Critical couplings of the well r e^(−r) + 4r e^(−4r), from Birman–Schwinger traces

In the continuum in three dimensions, H = −∇² − g v(r) (ħ = 1, mass ½), with v(r) = r e^(−r) + 4r e^(−4r). Bound states with ℓ = 0 appear at couplings g₁ < g₂ < …. Bound the first two from the sums Tₙ = Σⱼ gⱼ⁻ⁿ, then repeat for v multiplied by e^(−r) and for v multiplied by r.

Bounds are rounded outwards (lower ones down, upper ones up). Percentages come from the printed numbers.

At zero energy the reduced radial function obeys f″ = −g v f. Starting from f(∞) = 1, it is regular when the Jost function D(g) = f(0) vanishes. In f = Σ(−g)ⁿfₙ, with f₀ = 1, each fₙ₊₁ is v fₙ integrated twice from infinity. With D = Σ(−g)ⁿdₙ:

v f₀ = r e^(−r) + 4r e^(−4r)
f₁ = (2 + r)e^(−r) + (1/8 + r/4)e^(−4r)
d₁ = 2 + 1/8 = 17/8 = 2.125
v f₁ = (2r + r²)e^(−2r) + (65r/8 + 17r²/4)e^(−5r) + (r/2 + r²)e^(−8r)
f₂ = (7/8 + r + r²/4)e^(−2r) + (427/2500 + 461r/1000 + 17r²/100)e^(−5r) + (7/2048 + r/64 + r²/64)e^(−8r)
d₂ = 7/8 + 427/2500 + 7/2048 = 1342999/1280000 ≈ 1.049218
d₃ ≈ 0.2257400, d₄ ≈ 0.02705336, d₅ ≈ 0.002062328

Decimals are shown rounded, and later steps use unrounded values. D is the determinant Π(1 − g/gⱼ) of a positive kernel, so T₁ = d₁, T₂ = d₁T₁ − 2d₂, and so on by Newton's identities:

T₂ = 289/64 − 1342999/640000 = 1547001/640000 ≈ 2.417189
T₃ = 26299017/5120000 − 22830983/10240000 + 15166263013/22394880000 ≈ 3.584159
T₄ ≈ 7.616337 − 2.536158 + 0.4796976 − 0.1082134 ≈ 5.451663
T₅ ≈ 8.322700

Positivity means Tₙ^(−1/n) < g₁ < Tₙ₋₁/Tₙ. By Bonferroni's inequalities, the first zero of D cut off at order n is a lower bound for odd n and an upper one for even n. A validated node count gives 0.65457489 < g₁ < 0.65457490, and brackets give each printed bound's relative error, from the middle of that interval.

n | Tₙ^(−1/n) | Tₙ₋₁/Tₙ | zero at order n
1 | 0.470 (28%) | none | 0.470 (28%)
2 | 0.643 (1.8%) | 0.880 (34%) | 0.744 (14%)
3 | 0.6534 (0.18%) | 0.675 (3.1%) | 0.6500 (0.70%)
4 | 0.65443 (0.022%) | 0.6575 (0.45%) | 0.65482 (0.037%)
5 | 0.654556 (0.0029%) | 0.65504 (0.071%) | 0.6545666 (0.0013%)

Four traces also define a 2×2 Ritz problem, (T₁ − gT₂)(T₃ − gT₄) = (T₂ − gT₃)², or g² − 8.811863g + 5.349914 = 0. Its roots G₁ ≈ 0.655956 and G₂ ≈ 8.1559 give g₁ ≤ 0.6560, 2.1 times closer than T₃/T₄, and g₂ ≤ 8.16. Taking G₂⁻⁴ ≈ 0.000226 out of T₄ raises that trace's bound from 0.6544368 to g₁ ≥ 0.6544436, which removes 4.9% of its error. Taking G₁⁻² ≈ 2.3241 out of T₂ gives g₂ ≥ 3.27, which is 15% below the node count's g₂ ≈ 3.8678.

For v multiplied by e^(−r):
v f₀ = r e^(−2r) + 4r e^(−5r)
f₁ = (1/4 + r/4)e^(−2r) + (8/125 + 4r/25)e^(−5r)
d₁ = 1/4 + 8/125 = 157/500 = 0.314
v f₁ = (r/4 + r²/4)e^(−4r) + (133r/125 + 29r²/25)e^(−7r) + (32r/125 + 16r²/25)e^(−10r)
f₂ = (7/512 + r/32 + r²/64)e^(−4r) + (2732/300125 + 1511r/42875 + 29r²/1225)e^(−7r) + (14/15625 + 16r/3125 + 4r²/625)e^(−10r)
d₂ = 7/512 + 2732/300125 + 14/15625 ≈ 0.02367075
d₃ ≈ 0.0007766271, d₄ ≈ 0.00001416062
T₂ = 24649/250000 − 454667743/9604000000 ≈ 0.05125450
T₃ ≈ 0.01609391 − 0.007432615 + 0.002329881 ≈ 0.01099118
T₄ ≈ 0.003451230 − 0.001213232 + 0.0002438609 − 0.00005664248 ≈ 0.002425216
Then g² − 56.66503g + 235.6742 = 0, so 4.5062 ≤ g₁ ≤ 4.520 and, from T₂, 20.8 ≤ g₂ ≤ 52.2.

For v multiplied by r:
v f₀ = r²e^(−r) + 4r²e^(−4r)
f₁ = (6 + 4r + r²)e^(−r) + (3/32 + r/4 + r²/4)e^(−4r)
d₁ = 6 + 3/32 = 195/32 = 6.09375
v f₁ = (6r² + 4r³ + r⁴)e^(−2r) + (771r²/32 + 65r³/4 + 17r⁴/4)e^(−5r) + (3r²/8 + r³ + r⁴)e^(−8r)
f₂ = (57/8 + 21r/2 + 27r²/4 + 2r³ + r⁴/4)e^(−2r) + (19437/50000 + 34239r/25000 + 39771r²/20000 + 461r³/500 + 17r⁴/100)e^(−5r) + (57/32768 + 21r/2048 + 27r²/1024 + r³/32 + r⁴/64)e^(−8r)
d₂ = 57/8 + 19437/50000 + 57/32768 ≈ 7.515480
d₃ ≈ 3.901135, d₄ ≈ 1.111763
T₂ = 38025/1024 − 769585101/51200000 ≈ 22.10283
T₃ ≈ 134.6891 − 45.79745 + 11.70341 ≈ 100.5951
T₄ ≈ 613.00123 − 166.11337 + 23.77254 − 4.44705 ≈ 466.2134
Then g² − 3.333330g + 0.6718248 = 0, so 0.215206 ≤ g₁ ≤ 0.21548 and, from T₂, 1.33 ≤ g₂ ≤ 3.12.

In these two cases node counts give g₁ ≈ 4.5075 and 0.215227, and g₂ ≈ 24.593 and 1.5392, so g₂/g₁ goes from 5.91 to 5.46 and 7.15. Bargmann's 1/T₁ now falls short of g₁ by 29% and 24%, and T₂^(−1/2) by 2.0% and 1.2%.